He₂³⁺ along a magnetic field of 2.4e8 T

Nuclei of charges 2 and 2 are fixed on the z axis at −0.2 and 0.2, at distances r₁ and r₂ from the electron. In atomic units the nonrelativistic electron has H = ½(p + A)² − 500 − 2/r₁ − 2/r₂, with A = 500(−y, x, 0), so B = 1000, and the lowest Landau level is at 0. In the 3D continuum, enclose E, the lowest level with L_z = −3.

Bounds, including those on constants and percentages, are rounded outwards (lower ones down, upper ones up), as are the least and greatest depths. Gaps and percentages come from the printed numbers.

A share 0.022 of p²/2 holds the united charge's level n = 4 at −0.5/0.022, and lowers the Landau level by 2000(1 − √0.978) ≈ 22.1, so E ≥ −44.9.

The Landau level n costs 1000n. Let Vₙ(z) be the attraction's element between levels 0 and n. A unit charge at the origin has V₀ = √500·[(15 − 18ζ² + 12ζ⁴ − 8ζ⁶)g + 30ζ − 16ζ³ + 8ζ⁵]/48, with ζ = √500·|z| and g = √π exp(ζ²) erfc ζ. That peaks at (5/16)√(500π) ≤ 12.39, where (Vₙ/V₀)² = 1/16, 9/640 and 5/1024 for n = 1, 2, 3, and falls as 1/|z| − 0.004/|z|³. On n ≥ 1, a computed matrix norm gives 1/r ≤ 0.43n√B, so the attraction uses at most 4·0.43/√1000 ≤ 0.055 of those levels' cost. Completing the square on them puts E between the lowest levels of the 1D wells V₀ (of all the nuclei) and
  W = V₀ + Y/0.945,  Y = Σ Vₙχₙ over all n ≥ 1.
Freezing z gives χₙ = Vₙ/(1000n), and Schur's test allows the smoothed χₙ = (1000n + ½p_z²)⁻¹Vₙ. The table's Y is summed from unrounded Vₙ.
z | axial attraction | V₀ | V₁ | V₂ | frozen Y | smoothed Y
0 | 20.0 | 18.3 | 0.726 | 0.064 | 5.3e-4 | 5.9e-4
0.2 | ∞ | 29.7 | 6.25 | 2.9 | 0.045 | 0.039
0.2225 | 93.6 | 28.3 | 5.45 | 2.3 | 0.033 | 0.030
0.245 | 48.9 | 25.6 | 3.98 | 1.4 | 0.017 | 0.017
0.29 | 26.3 | 20.1 | 1.86 | 0.42 | 0.0035 | 0.0040
0.38 | 14.6 | 13.4 | 0.487 | 0.048 | 2.4e-4 | 2.7e-4
0.65 | 6.80 | 6.70 | 0.0472 | 9.3e-4 | 2.2e-6 | 2.3e-6
2 | 2.02 | 2.02 | 0.00106 | 1.4e-6 | 1.1e-9 | 1.1e-9

The nodes of u″ = −q²u, q² = 2(depth + ε), count the levels below ε. Take ε = −20.5 with the frozen W's greatest depth in each step, and ε = −17.2 with V₀'s least. Start from u′(0) = 0, by symmetry, and carry q and u′/u unrounded.
z | greatest | q | final u′/u | least | q | final u′/u
0 to 0.07 | 19.9 | 1.10i | 0.0838 | 18.3 | 1.48 | −0.155
0.07 to 0.11 | 22.4 | 1.95 | −0.0682 | 19.8 | 2.28 | −0.365
0.11 to 0.14 | 25.1 | 3.03 | −0.346 | 22.2 | 3.16 | −0.674
0.14 to 0.16 | 27.2 | 3.66 | −0.618 | 25 | 3.95 | −1.00
0.16 to 0.21 | 29.8 | 4.31 | −1.61 | 27.1 | 4.45 | −2.11
0.21 to 0.24 | 29.4 | 4.22 | −2.26 | 26.2 | 4.24 | −2.84
0.24 to 0.27 | 26.3 | 3.41 | −2.80 | 22.3 | 3.19 | −3.44
0.27 to 0.31 | 22.5 | 2.00 | −3.34 | 18.1 | 1.34 | −4.07
0.31 to 0.36 | 18.2 | 2.14i | −3.73 | 14.4 | 2.37i | −4.76
0.36 to 0.46 | 14.6 | 3.44i | −4.04 | 10.2 | 3.74i | −6.27
Beyond 0.46 the depths 10.3 and 0 add a node if u′/u < −4.52 and −5.87. With 0 and 1 nodes in z > 0, −20.5 ≤ E ≤ −17.2.

With fine steps, and χ₁ to χ_N smoothed and used in the trial f(z)(|0⟩ + Σχₙ|n⟩):
N | lower | upper | gap/binding | seconds
0 | −18.929 | −18.916 | 0.069% | 0.5
1 | −18.9277 | −18.9249 | 0.015% | 0.5
3 | −18.9276 | −18.9258 | 0.0095% | 0.5
10 | −18.9276 | −18.9258 | 0.0095% | 0.5
40 | −18.9276 | −18.9258 | 0.0095% | 0.5
Relative gaps use the electron's binding energy at the best upper bound, 18.9258, or about 515 eV. The adiabatic approximation, which keeps V₀ alone, has its level between −18.9172 and −18.9163. So the fine steps account for a gap of at most 0.0048%, and that approximation misses between 0.045% and 0.060% of the binding. The binding energy is overstated 2.4 times by the shared kinetic energy.

The adiabatic state has ⟨V₀⟩ ≈ 21.4 and √⟨z²⟩ ≈ 0.232 (uncertified), and rms distance from the axis √(8/1000) ≈ 0.0894.

At spacing R the nuclei repel with 4/R:
R | E from | to | total from | to
0.1 | −24.959 | −24.955 | 15.041 | 15.045
0.2 | −22.928 | −22.925 | −2.928 | −2.925
0.3 | −20.791 | −20.788 | −7.458 | −7.454
0.4 | −18.928 | −18.925 | −8.928 | −8.925
0.6 | −16.183 | −16.181 | −9.517 | −9.514
0.8 | −14.459 | −14.456 | −9.459 | −9.456
1.6 | −12.088 | −12.085 | −9.588 | −9.585
So the total has a local minimum between R = 0.4 and 0.8. A lone He⁺ with L_z = −3 has its lowest level between −10.756 and −10.754, below every total here.